Low levels of a potential that changes its power, bounded by tangent power laws

In the continuum in three dimensions, H = −∇² + V(r) (ħ = 1, mass ½), with V(r) = 4r³/(1 + r). A level (n,ℓ) has n radial nodes and angular momentum ℓ. Bound (0,0), (0,1), (1,0), (0,2), (2,0), (1,2), (0,4), (2,1) and (1,3), with errors relative to each level's kinetic energy.

Bounds are rounded outwards (lower ones down, upper ones up). Errors and gaps come from the printed numbers.

Here V′ = 4r²(3 + 2r)/(1 + r)² is positive, and V″ = 8r(3 + 3r + r²)/(1 + r)³. If V is a convex function of h(r), each tangent c + a h lies below V and bounds every level from below, by min–max. Concavity gives upper bounds. Any contact radius t is valid. The tables round the best t, and give the tangent's a and c, the level in the potential a h, and the bound that results. Errors are measured from the middle of the node count's intervals, in the last table.

For h = r², rV″ − V′ = 4r²(3 + r)/(1 + r)³ is positive, so V is convex in h. Then a = 2t(3 + 2t)/(1 + t)² and c = −2t³/(1 + t)². The oscillator gives E ≥ c + M√a, with M = 4n + 2ℓ + 3. This is best where t³V′ = 4t⁵(3 + 2t)/(1 + t)² equals 0.5M².
level | M | t | a | c | level of a h | lower | error
(0,0) | 3 | 0.98 | 2.480 | −0.480 | 4.724 | 4.24 | 5.8%
(0,1) | 5 | 1.23 | 2.701 | −0.748 | 8.217 | 7.46 | 3.3%
(1,0) | 7 | 1.44 | 2.8444 | −1.003 | 11.806 | 10.80 | 4.9%
(0,2) | 7 | 1.44 | 2.8444 | −1.003 | 11.806 | 10.80 | 2.1%
(2,0) | 11 | 1.78 | 3.0218 | −1.459 | 19.122 | 17.66 | 4.3%
(1,2) | 11 | 1.78 | 3.0218 | −1.459 | 19.122 | 17.66 | 3.1%
(0,4) | 11 | 1.78 | 3.0218 | −1.459 | 19.122 | 17.66 | 1.2%
(2,1) | 13 | 1.92 | 3.0805 | −1.660 | 22.817 | 21.15 | 3.8%
(1,3) | 13 | 1.92 | 3.0805 | −1.660 | 22.817 | 21.15 | 2.6%

For h = r³, rV″ − 2V′ = −8r³(2 + r)/(1 + r)³ is negative, so V is concave in h. Then a = 4(3 + 2t)/(3(1 + t)²) and c = 4t⁴/(3(1 + t)²). By scaling, E ≤ c + ε a^(2/5), where ε is a node-count bound for −∇² + r³.
level | ε | t | a | c | level of a h | upper | error
(0,0) | 3.4506 | 1.01 | 1.657 | 0.343 | 4.223 | 4.57 | 7.8%
(0,1) | 6.1919 | 1.26 | 1.441 | 0.658 | 7.166 | 7.83 | 5.6%
(1,0) | 9.5221 | 1.48 | 1.2921 | 1.040 | 10.550 | 11.59 | 8.2%
(0,2) | 9.1491 | 1.46 | 1.3043 | 1.001 | 10.175 | 11.18 | 4.3%
(2,0) | 16.37 | 1.83 | 1.1088 | 1.867 | 17.060 | 18.93 | 8.8%
(1,2) | 16.098 | 1.82 | 1.1133 | 1.840 | 16.804 | 18.65 | 7.1%
(0,4) | 15.536 | 1.8 | 1.12245 | 1.785 | 16.271 | 18.06 | 3.0%
(2,1) | 19.918 | 1.98 | 1.0450 | 2.308 | 20.272 | 22.58 | 8.5%
(1,3) | 19.536 | 1.96 | 1.05308 | 2.2458 | 19.9444 | 22.20 | 6.5%

A validated node count gives the true levels. They are shown with the gap between the best bounds above, the uncertified kinetic energy and mean radius, and the local power 1 + rV″/V′ there:
level | E between | envelope gap | ⟨T⟩ | ⟨r⟩ | power
(0,0) | 4.380 and 4.381 | 14% | 2.42 | 0.892 | 2.43
(0,1) | 7.598 and 7.599 | 8.9% | 4.16 | 1.17 | 2.36
(1,0) | 11.096 and 11.097 | 13% | 6.02 | 1.29 | 2.34
(0,2) | 10.924 and 10.925 | 6.4% | 5.95 | 1.39 | 2.32
(2,0) | 18.077 and 18.078 | 13% | 9.71 | 1.59 | 2.29
(1,2) | 17.962 and 17.963 | 10% | 9.67 | 1.65 | 2.28
(0,4) | 17.771 and 17.772 | 4.2% | 9.60 | 1.74 | 2.27
(2,1) | 21.589 and 21.590 | 12% | 11.6 | 1.74 | 2.27
(1,3) | 21.449 and 21.450 | 9.1% | 11.5 | 1.81 | 2.26

Of the eight steps between these levels in order of energy, the envelopes prove (0,0) < (0,1), (0,1) < (0,2), (1,0) < (0,4) and (2,0) < (1,3). Convexity in r² itself (Baumgartner–Grosse–Martin) puts (1,0) above (0,2), (2,0) above (1,2), (1,2) above (0,4) and (2,1) above (1,3), in fact by 0.17, 0.12, 0.19 and 0.14.